Classical Heisenberg spins on the fcc lattice, with J₁, J₂, J₄ and J₅

The infinite fcc lattice consists of the integer points (x, y, z) with x + y + z even, with metric R² = x² + y² + z². Each site has a classical unit vector S in three dimensions, and H = Σ J Sᵢ·Sⱼ, counting each pair once, with couplings labelled by symmetry class.

class | R² | example | pairs per site
1 | 2 | (0,0,0) to (1,1,0) | 6
2 | 4 | (0,0,0) to (2,0,0) | 3
4 | 8 | (0,0,0) to (2,2,0) | 6
5 | 10 | (0,0,0) to (3,1,0) | 12

Bound the ground-state energy per site, E₀, for (J₁, J₂, J₄, J₅) = (4, 1, 1, −1), (3, −1, −3, −2), (20, 5, −3, −5) and (6, 5, −6, 5).

Decimal bounds are rounded outwards (lower ones down, upper ones up). The field that saturates the spins is rounded up, and gaps come from the printed bounds.

The Luttinger–Tisza method relaxes |S| = 1 on every site to ⟨|S|²⟩ = 1 on average. The energy is then a quadratic form in Fourier modes, so E₀ ≥ min λ(k), where λ is Λ = ½ Σ J e^(ik·r), summed over the separations r. Here k·r = ux + vy + wz.
Λ = 2J₁(cos u cos v + cos u cos w + cos v cos w) + J₂(cos 2u + cos 2v + cos 2w) + 2J₄(cos 2u cos 2v + cos 2u cos 2w + cos 2v cos 2w) + 2J₅(cos 3u cos v + cos 3u cos w + cos u cos 3v + cos u cos 3w + cos 3v cos w + cos v cos 3w)

Symmetric points of the zone give:
k₁ = (0°, 0°, 0°): 6J₁ + 3J₂ + 6J₄ + 12J₅
k₂ = (180°, 0°, 0°): 3J₂ + 6J₄ − 2J₁ − 4J₅
k₃ = (180°, 90°, 0°): J₂ − 2J₁ − 2J₄ − 4J₅
k₄ = (90°, 90°, 90°): 6J₄ − 3J₂

For (4, 1, 1, −1), in terms of each class's mean C = ⟨Sᵢ·Sⱼ⟩, the energy per site is E = 24C₁ + 3C₂ + 6C₄ − 12C₅ ≥ −45. A squared sum of the spins a, b, c, … of a cluster is never negative, and averaging it over the cluster's symmetry images constrains these means. Brackets give the classes of its pairs. Elaborate squares can do better than simple ones, but are listed only where they match the best bound from λ.
On the regular tetrahedron a (0,0,0), b (2,2,0), c (2,0,2), d (0,2,2) [all pairs in class 4], ⟨|a + b + c + d|²⟩ = 4 + 12C₄, so L₁ = 1 + 3C₄ ≥ 0.
On the 6-site cluster a (1,0,−1), b (0,0,0), c (2,0,0), d (1,1,0), e (1,3,0), f (1,0,1) [ab, ac, ad, bd, bf, cd, cf, df in class 1; af, bc, de in 2; ae, be, ce, ef in 5], ⟨|a + b + c + d − e + f|²⟩ = 6 + 16C₁ + 2C₂ − 8C₅, so L₂ = 3 + 8C₁ + C₂ − 4C₅ ≥ 0. So E + 11 = 2L₁ + 3L₂ ≥ 0.
In floating point, λ = 21, 5, −5, 3 at the symmetric points. A numerical search suggests the line k = (q, q, 0). Along it, with t = cos q, λ = −8t⁴ − 16t³ + 24t² + 24t − 3, which is least at t = −0.3883. The least found is −7.9457, at k = (112.8°, 112.8°, 0°). A grid of N steps along each reciprocal period misses at most B(2π/N)²/8, where B sums bounds on Λ's second derivatives in those phases. With B = 171, the grids N = 8, 64, 8192 (refined only where needed, in interval arithmetic) have the least λ = −7.6569, −7.9446, −7.94568, and so prove E₀ ≥ −20.9, −8.16, −7.9457, in 4 s.
Coplanar spins at azimuth k·r on the site at r, with k = (180°, 67.2°, 67.2°), all at polar angle 90° (as whenever none is given), have C = (−0.208288, −0.133109, −0.303266, 0.060653) and E ≤ −7.9456. So −7.9457 ≤ E₀ ≤ −7.9456. Relative to the size of the upper bound, the gaps were 466% (bonds), 38% (squares) and 0.0013% (Luttinger–Tisza, all from the grid and rounding). The lower bound used only ⟨|S|²⟩ = 1, so it holds for every mode. The uniform mode has eigenvalue 21, so at magnetization M, E ≥ −7.9457 + 28.9457M², and a field h ≥ 57.90, which adds −hM, saturates the spins.

For (3, −1, −3, −2), E = 18C₁ − 3C₂ − 18C₄ − 24C₅ ≥ −63.
On the rectangle a (1,−1,0), b (2,0,0), c (−1,1,0), d (0,2,0) [ab, cd in 1; ac, bd in 4; ad, bc in 5], ⟨|a + b − c − d|²⟩ = 4 + 4C₁ − 4C₄ − 4C₅, so L₃ = 1 + C₁ − C₄ − C₅ ≥ 0. So E + 27 = 18L₃ + 3(1 − C₂) + 6(1 − C₅) ≥ 0.
Here λ = −27, −19, 7, −15 at the symmetric points. The least found is −27, at k₁.
Collinear spins with k = (0°, 0°, 0°) have C = (1, 1, 1, 1) and E = −27. So E₀ = −27. The gaps were 133% (bonds) and 0 (squares).

For (20, 5, −3, −5), E = 120C₁ + 15C₂ − 18C₄ − 60C₅ ≥ −213.
On the regular octahedron a (1,0,−1), b (1,−1,0), c (0,0,0), d (2,0,0), e (1,1,0), f (1,0,1) [ab, ac, ad, ae, bc, bd, bf, ce, cf, de, df, ef in 1; af, be, cd in 2], ⟨|a + b + c + d + e + f|²⟩ = 6 + 24C₁ + 6C₂, so L₄ = 1 + 4C₁ + C₂ ≥ 0. So E + 54 = (21/2)L₂ + 18L₃ + (9/2)L₄ ≥ 0.
Here λ = 57, −23, −9, −33 at the symmetric points. The least found is −37.7737, at k = (127.8°, 69.7°, 69.7°). With B = 783, the grids N = 8, 64, 8192 have the least λ = −35, −37.7582, −37.7737, and so prove E₀ ≥ −95.4, −38.71, −37.7738, in 3 s.
Coplanar spins with k = (127.8°, 69.7°, 69.7°) have C = (−0.101638, −0.589078, 0.318046, 0.183600) and E ≤ −37.7735. So −37.7738 ≤ E₀ ≤ −37.7735. The gaps were 464% (bonds), 43% (squares) and 0.00079% (Luttinger–Tisza, all from the grid and rounding).

For (6, 5, −6, 5), E = 36C₁ + 15C₂ − 36C₄ + 60C₅ ≥ −147.
On the sites of L₃, ⟨|b + c − a − d|²⟩ = 4 − 4C₁ − 4C₄ + 4C₅, so L₅ = 1 − C₁ − C₄ + C₅ ≥ 0.
On the tetrahedron a (0,0,0), b (3,1,0), c (3,0,1), d (0,1,1) [ad, bc in 1; ab, ac, bd, cd in 5], ⟨|a + b + c + d|²⟩ = 4 + 4C₁ + 8C₅, so L₆ = 1 + C₁ + 2C₅ ≥ 0. So E + 63 = 15L₄ + 36L₅ + 12L₆ ≥ 0.
Here λ = 75, −53, −15, −51 at the symmetric points. The least found is −53, at k₂. With B = 765, the grids N = 8, 64, 8192 each have the least λ = −53, and so prove E₀ ≥ −112.0, −53.93, −53.0001, in 0.2 s.
Collinear spins with k = (180°, 0°, 0°) have C = (−1/3, 1, 1, −1/3) and E = −53. So −53.0001 ≤ E₀ ≤ −53. The gaps were 177% (bonds), 19% (squares) and 0.00019% (Luttinger–Tisza, all from the grid and rounding).